Lowest level of a polyomino of 17 squares with repulsive, hard and free walls

A B C · ·
D E F G ·
H I J K L
M N O P Q

In the union of these 17 unit squares, a particle has the energy ∫|∇ψ|² + ∮αψ², so that ∂ψ/∂n + αψ = 0 on the boundary. Here α = 0 (free, or Neumann) along the top of ABC; α = ∞ (hard, ψ = 0) along the left of ADHM, the bottom of MNOPQ and the top of G; and α = 3 on every other wall. Bound the lowest eigenvalue λ, in the continuum. Where is the coarse lower bound's slack?

Bounds are rounded outwards (lower ones down, upper ones up). Gaps come from the printed bounds.

Along a straight run of squares, the energy per unit probability is at least the lowest level of an interval with the same length and end coefficients.

direction | runs | length | α at the ends | level ≥
along x | ABC | 3 | 3, ∞ | 0.893
along x | DEFG | 4 | 3, ∞ | 0.527
along x | HIJKL, MNOPQ | 5 | 3, ∞ | 0.347
along y | ADHM, BEIN, CFJO | 4 | 0, ∞ | 0.154
along y | GKP | 3 | ∞, ∞ | 1.096
along y | LQ | 2 | 3, ∞ | 1.844

No square's two runs are cheaper than H's, so slicing gives λ ≥ 0.501.

From above, try a piecewise bilinear ψ with these corner values:

 0 17 18  7  ·  ·
 0 16 19  0  0  ·
 0 14 17 12  3  0
 0  8 11  9  5  1
 0  0  0  0  0  0

Summed over A to Q, ∫|∇ψ|² = (1636 + 28 + 1468 + 1360 + 78 + 1210 + 540 + 816 + 270 + 204 + 280 + 88 + 256 + 564 + 610 + 334 + 94)/6 = 4918/3 and ∫ψ² = (3268 + 11038 + 5074 + 2704 + 9840 + 5740 + 756 + 1488 + 5760 + 5502 + 2026 + 226 + 256 + 1092 + 1204 + 604 + 124)/36 = 28351/18. The integral of ψ² is 23 where α = 3. So λ ≤ 30750/28351 ≤ 1.085.

Hersch's method gives each shared edge its own number p, and adds p∫ψ² over that edge to the energy on one side and −p∫ψ² on the other, which changes nothing in total. Each square then separates into intervals with these Robin coefficients at their ends (α at walls), and λ is at least the lowest square's level. The table gives each interval's two coefficients and its ground state, with rounded constants and coordinates measured within the square, and adds up the exact levels, each rounded down.

square | x ends: ground state | y ends: ground state | level ≥
A | (∞, −0.71): sin(0.906x) | (0.11, 0): cos(0.326(1−y)) | 0.821 + 0.106 = 0.927
B | (0.71, 0.24): cos(0.916x − 0.66) | (0.07, 0): cos(0.262(1−y)) | 0.838 + 0.068 = 0.906
C | (−0.24, 3): sin(1.01(1−x) + 0.33) | (−0.11, 0): cosh(0.338(1−y)) | 1.025 − 0.115 = 0.910
D | (∞, −0.74): sin(0.861x) | (0.32, −0.11): cos(0.404y − 0.67) | 0.740 + 0.163 = 0.903
E | (0.74, 0.12): cos(0.854x − 0.71) | (0.28, −0.07): cos(0.422y − 0.59) | 0.728 + 0.177 = 0.905
F | (−0.12, 1.22): cos(0.830x + 0.14) | (0.11, 0.11): cos(0.465y − 0.23) | 0.688 + 0.216 = 0.904
G | (−1.22, 3): sinh(1.10(1−x) + 0.39) | (−0.17, ∞): sin(1.45(1−y)) | −1.213 + 2.115 = 0.902
H | (∞, −0.77): sin(0.812x) | (0.9, −0.32): sin(0.494y + 0.50) | 0.659 + 0.244 = 0.903
I | (0.77, 0.01): cos(0.787x − 0.77) | (0.87, −0.28): sin(0.537y + 0.55) | 0.619 + 0.288 = 0.907
J | (−0.01, 0.48): cos(0.633x + 0.016) | (0.83, −0.11): cos(0.710y − 0.86) | 0.400 + 0.503 = 0.903
K | (−0.48, 1.26): sin(0.373(1−x) + 0.29) | (0.71, 0.17): cos(0.874y − 0.68) | 0.138 + 0.764 = 0.902
L | (−1.26, 3): sinh(1.15(1−x) + 0.41) | (0.63, 3): sin(1.50(1−y) + 0.46) | −1.330 + 2.259 = 0.929
M | (∞, −0.78): sin(0.795x) | (∞, −0.9): sin(0.542y) | 0.631 + 0.294 = 0.925
N | (0.78, −0.07): cos(0.725x − 0.82) | (∞, −0.87): sin(0.616y) | 0.526 + 0.380 = 0.906
O | (0.07, 0.38): cos(0.643x − 0.11) | (∞, −0.83): sin(0.702y) | 0.412 + 0.492 = 0.904
P | (−0.38, 0.8): sin(0.319(1−x) + 0.38) | (∞, −0.71): sin(0.906y) | 0.101 + 0.821 = 0.922
Q | (−0.8, 3): sinh(0.340(1−x) + 0.11) | (∞, −0.63): sin(1.02y) | −0.116 + 1.031 = 0.915

Hence λ ≥ 0.902, set by G and K. Subdividing tightens this. Each row below uses the optimal p on its grid for the lower bound, and Rayleigh–Ritz with piecewise biquadratic functions for the upper one. Graded parts grow as 1:3:5:… from both ends.

parts per side | numbers p | functions | lower | upper | gap/upper | time
1 | 25 | 65 | 0.907 | 0.977 | 7.2% | 9 ms
2 equal | 118 | 267 | 0.924 | 0.966 | 4.3% | 20 ms
4 graded | 508 | 1079 | 0.937 | 0.957 | 2.1% | 60 ms
8 graded | 2104 | 4335 | 0.9449 | 0.9530 | 0.85% | 0.2 s
16 graded | 8560 | 17375 | 0.9483 | 0.9517 | 0.36% | 1.0 s

With undivided squares, the best p makes all 17 levels equal, and their Lagrange multipliers act as probabilities. On the best trial state the 17 inequalities have a total slack of 0.9517 − 0.907 ≈ 0.045. The shares, uncertified, are:

square | multiplier | trial probability | slack
B | 19.1% | 19.4% | 0.5%
E | 16.1% | 16.7% | 1.3%
F | 12.8% | 11.8% | 54.6%
C | 11.4% | 10.7% | 14.8%
I | 8.9% | 9.7% | 0.4%
J | 9.4% | 9.4% | 2.5%
A | 4.9% | 5.2% | <0.1%
D | 3.9% | 4.2% | 0.1%
K | 3.9% | 3.4% | 3.9%
H | 2.0% | 2.2% | <0.1%
O | 1.9% | 2.0% | 0.2%
N | 1.6% | 1.8% | <0.1%
G | 2.0% | 1.6% | 20.4%
P | 1.0% | 0.9% | 0.2%
L | 0.5% | 0.4% | 1.0%
the other two together | 0.6% | 0.6% | 0.1%